Quantum bond vibrations in a C₁₇H₁₃⁺ skeleton with one six-membered ring, one seven-membered ring and one eight-membered ring

In a Su–Schrieffer–Heeger model without Coulomb terms, 16 π electrons in all, each of spin ½, move on 17 carbon atoms, bonded along 1–2–3–4–5–6–7–8–9–10–11–1, 3–9, 6–17–16–15–14–13–12–7. The one-electron matrix h has −t on each of the 19 bonds, and each t is the coordinate of its own untruncated oscillator, with the potential (t − 1)²/κ and the quantum ω. In units of an unstrained bond's hopping, κ = 0.8 and ω = 0.1. Enclose the ground energy E, counted from the free oscillators' zero-point energy.

Bounds are rounded outwards (lower ones down, upper ones up), and both terms of a bond's energy are rounded so as to lower it. The tables' gaps come from the printed numbers.

At t = 1, det(x + h) = x(x¹⁶ − 19x¹⁴ + 146x¹² − 587x¹⁰ − 2x⁹ + 1333x⁸ + 16x⁷ − 1712x⁶ − 46x⁵ + 1164x⁴ + 56x³ − 349x² − 24x + 27). The occupied Hückel levels are −2.374, −2.057, −1.653, −1.575, −1.325, −1.202, −0.818, −0.284, which give −22.576. A Lewis structure that doubles 2–3, 4–5, 6–17, 7–12, 8–9, 10–11, 13–14, 15–16, at t = 1.8, gives E ≤ −8·2.8 = −22.4.

At any geometry the electrons' energy is at least −tr|X| − μ, with X = h − μ, and tr|X| ≤ tr(A + XA⁻¹X)/2 for every matrix A > 0. That is quadratic in the t's, so H lies above a set of softened harmonic oscillators. For μ = 0 and a diagonal A, each atom adds −A/2. A bond gains −ct², with c the mean of 1/A on its two atoms, and its ground energy is −c/(1 − κc) + (ω/2)(√(1 − κc) − 1).
A = 2.3, as in McClelland's bound, gives E ≥ −17·1.15 − 19(0.6667 + 0.0097) = −32.4016. Better, take A = 2.2 on the 13 atoms with two bonds and 2.6 on the four atoms with three bonds:
nine bonds of type 2–2: c = 5/11, 1 − κc = 7/11, energy −0.7143 − 0.0102
eight bonds of type 2–3: c = 60/143, 1 − κc = 95/143, energy −0.6316 − 0.0093
two bonds of type 3–3: c = 5/13, 1 − κc = 9/13, energy −0.5556 − 0.0084
So E ≥ −(13·2.2 + 4·2.6)/2 − 9·0.7245 − 8·0.6409 − 2·0.564 = −32.2757.

From above, relaxing the bonds to t = 1 + κp, with p the bond order, moves the levels to −3.45, −3.01, −2.47, −2.34, −1.99, −1.76, −1.29, −0.66, at an elastic cost of 5.719. From the unrounded levels, that determinant gives E ≤ −28.208, and mixing in states with one phonon and one electron–hole pair gives E ≤ −28.279 (30 ms). The unrounded levels' HOMO–LUMO gap goes from 0.284 to 0.819. The tables give upper minus lower bound relative to the upper bound's gain over Hückel, here 5.703. The choice A = |X|, with μ at the Fermi level, makes the inequality exact at one geometry. At the relaxed one its diagonal is 2.02, 1.97, 2.27, 1.88, 1.97, 2.16, 2.24, 1.84, 2.28, 1.97, 2.02, 1.90, 1.96, 1.92, 1.94, 1.92, 1.92. The first two rows are worked above, and each later bound is a separate certificate with a full matrix A.
A | E ≥ | gap
a number | −32.4016 | 72%
by number of bonds | −32.2757 | 70%
|X| with every t ≈ 1.47 | no bound: the oscillators are unstable | undefined
|X| at the relaxed geometry | −28.584 | 5.3%
optimized (40 ms) | −28.563 | 5.0%

At the relaxed geometry the comparison potential touches the true one and is convex, so for classical nuclei that geometry is the global minimum (to 10⁻⁶ in energy). The optimized A leaves frequencies of 0.30 to 0.83 times ω. Against the determinant it loses 0.355, 4.4% of that in the potential's minimum and 95.6% in zero-point energy, while the phonon admixture gains 0.071. Uncertified:
bonds | Hückel p | relaxed t | mean t in the lower bound
1–2 | 0.70 | 1.59 | 1.57
1–11 | 0.62 | 1.46 | 1.47
2–3 | 0.58 | 1.44 | 1.45
3–4 | 0.51 | 1.42 | 1.40
3–9 | 0.50 | 1.41 | 1.40
4–5 | 0.70 | 1.56 | 1.57
5–6 | 0.57 | 1.47 | 1.45
6–7 | 0.48 | 1.41 | 1.38
6–17 | 0.48 | 1.32 | 1.36
7–8 | 0.68 | 1.56 | 1.54
7–12 | 0.41 | 1.26 | 1.30
8–9 | 0.51 | 1.41 | 1.41
9–10 | 0.58 | 1.45 | 1.45
10–11 | 0.69 | 1.58 | 1.57
12–13 | 0.79 | 1.70 | 1.65
13–14 | 0.49 | 1.29 | 1.34
14–15 | 0.75 | 1.68 | 1.62
15–16 | 0.51 | 1.31 | 1.36
16–17 | 0.74 | 1.67 | 1.61

one change | range of relaxed t | E ≥, relaxed A | E ≥, optimized A | E ≤ | gap
ω = 0.03 | as above | −28.321 | −28.319 | −28.230 | 1.6%
ω = 0.3 | as above | −29.333 | −29.198 | −28.399 | 14%
ω = 0.5 | as above | −30.083 | −29.776 | −28.499 | 22%
ω = 1 | as above | −31.957 | −31.079 | −28.698 | 39%
κ = 0.1 | 1.04 to 1.08 | −23.338 | −23.336 | −23.284 | 7.3%
κ = 0.2 | 1.08 to 1.16 | −24.094 | −24.089 | −23.992 | 6.9%
κ = 0.3 | 1.11 to 1.25 | −24.845 | −24.838 | −24.702 | 6.4%
κ = 1.2 | 1.36 to 2.08 | unstable | −31.551 | −31.175 | 4.4%
κ = 1.5 | 1.42 to 2.37 | unstable | −33.811 | −33.366 | 4.1%